Densest packings on the hyperkagome lattice that avoid given separations

The infinite hyperkagome lattice has sites (1,−1,−1), (2,0,−1), (−1,1,−1), (1,0,0), (0,1,0), (−1,2,0), (−1,−1,1), (0,0,1), (2,2,1), (0,−1,2), (2,1,2), (1,2,2), repeated with periods (4,0,0), (0,4,0) and (0,0,4), with metric R² = x² + y² + z². Each site has an occupation n = 0 or 1. Pairs fall into symmetry classes, and no two particles may form a pair of an excluded class.

class | R² | example | pairs per site
1 | 2 | (1,0,0) to (0,1,0) | 2
2′ | 6 | (1,0,0) to (−1,−1,1) | 1
2″ | 6 | (0,1,0) to (2,2,1) | 1
2‴ | 6 | (1,0,0) to (2,2,1) | 1
3 | 8 | (1,0,0) to (3,2,0) | 2
3′ | 8 | (1,0,0) to (−1,2,0), a site at its midpoint | 1

Bound the greatest density θ of this hard-core gas, over all configurations, when the excluded classes are {2′, 2″, 2‴}, {1, 2′, 2″, 2‴}, {1, 2′, 2″, 2‴, 3} or {1, 2′, 2″, 2‴, 3, 3′}.

An inequality that holds in every state of a small cluster can be averaged over all the cluster's symmetry images. That makes it a linear constraint on θ = ⟨n⟩ and on each class's P = ⟨nᵢnⱼ⟩ in any configuration, periodic or not. Below, a, b, c, … are the values on a cluster's sites, in order, and brackets give the classes of their pairs.

Excluding {2′, 2″, 2‴}.
On the pair a (1,0,0), b (−1,−1,1) [excluded], ⟨(1−a)(1−b)⟩ = 1 − 2θ ≥ 0. Hence θ ≤ 1/2.
On the equilateral triangle a (1,0,0), b (3,−1,1), c (2,1,2) [all pairs excluded], only one particle fits, so 1 − 3θ ≥ 0. Hence θ ≤ 1/3.
With particles only at (1,0,0), (1,2,2), (2,0,3), (1,3,3), with periods (4,0,0), (0,4,0), (0,0,4) (12-site cell, space group P1), θ = 1/3 is attained.

Excluding {1, 2′, 2″, 2‴}.
On a (−2,0,−1), b (−1,1,−1), c (1,0,0), d (0,1,0), e (−1,2,0), f (−1,−1,1), g (0,0,1), add these lines, whose means follow the arrows:
  −(a + b + c + d + e + f + g) → −7θ
Over 17 allowed states the least sum is −2, so 2 − 7θ ≥ 0. Hence θ ≤ 2/7.
With particles only where 10x + z ≡ 0, 2, 4, 15, 17, 19 mod 20 (60-site cell, space group P4₁2₁2), θ = 4/15, which is 2/105 short.

Excluding {1, 2′, 2″, 2‴, 3}.
On a (2,2,−3), b (3,3,−3), c (0,−1,−2), d (2,1,−2), e (1,2,−2), f (0,3,−2), g (1,−1,−1), k (2,0,−1), l (−1,1,−1), m (3,1,−1), o (1,3,−1), p (2,4,−1), r (1,0,0), s (0,1,0), t (4,1,0), u (−1,2,0), v (3,2,0), w (1,4,0), β (0,0,1), γ (4,0,1), ζ (2,2,1), η (3,3,1), κ (2,1,2), ξ (1,2,2), add:
  −(b + c + l + p + γ + κ) − 2(a + d + g + k + m + t) − 4(e + o + r + s + v + ζ) → −42θ
  2(am + dg + kt) + be + cr + vγ − (dv + ek + mr) − 2(do + ks + mζ) → 0, in a further class 2, with R² = 6
  2(ak + dt + gm) − (df + ew + kβ + mη + ru + vξ) → 0, in a further class 3′, with R² = 8
  lo + pζ + sκ − (fs + oη + βζ) → 0, in a further class 3″, with R² = 8
  eζ + or + sv − (bv + ce + rγ) → 0, in a further class 4, with R² = 10
  av + bf + cβ + eg + rt + γη − (dp + dζ + kl + ko + ms + mκ) → 0, in a further class 4′, with R² = 10
Over 2,848 allowed states the least sum is −9, so 3 − 14θ ≥ 0. Hence θ ≤ 3/14.
With particles only at (0,1,−4), (2,0,−1), (0,1,0), (1,4,0), (3,−5,1), (2,−2,1), (0,7,2), (3,−3,3), (3,1,3), (2,4,3), (1,0,4), (1,2,6), with periods (4,0,0), (0,8,−4), (0,4,8) (60-site cell, space group P4₁), θ = 1/5, which is 1/70 short.

Excluding {1, 2′, 2″, 2‴, 3, 3′}.
On the tetrahedron a (3,1,−1), b (1,0,0), c (0,1,0), d (2,2,1) [bc, bd, cd excluded; ab, ad in class 2; ac in 4′], the integer N = b+c+d−a has ⟨N⟩ = 2θ and ⟨N²⟩ = 4θ − 4P₂ − 2P₄′, so N(N−1) ≥ 0 gives θ − 2P₂ − P₄′ ≥ 0. On a (−2,0,−1), b (−1,1,−1), c (1,0,0), d (0,1,0), e (−1,2,0), f (−1,−1,1), g (0,0,1) [ab, ae, af, ag, bd, be, bf, bg, cd, ce, cf, cg, de, dg, fg excluded; ad, bc, df, eg in 2; ac, ef in 4′], N = a+b+c+d+e+f+g has ⟨N⟩ = 7θ and ⟨N²⟩ = 7θ + 8P₂ + 4P₄′, so (N−1)(N−2) ≥ 0 gives 1 − 7θ + 4P₂ + 2P₄′ ≥ 0. Adding these two with weights 2 and 1 cancels P₂ and P₄′ and leaves 1 − 5θ ≥ 0. Hence θ ≤ 1/5.
With the same packing, θ = 1/5 is attained.

excluded classes | sites in the largest cluster that the bound uses | upper bound | packing's density | gap relative to that density
{2′, 2″, 2‴} | 3 | 1/3 | 1/3 | 0
{1, 2′, 2″, 2‴} | 7 | 2/7 | 4/15 | 7.1%
{1, 2′, 2″, 2‴, 3} | 24 | 3/14 | 1/5 | 7.1%
{1, 2′, 2″, 2‴, 3, 3′} | 7 | 1/5 | 1/5 | 0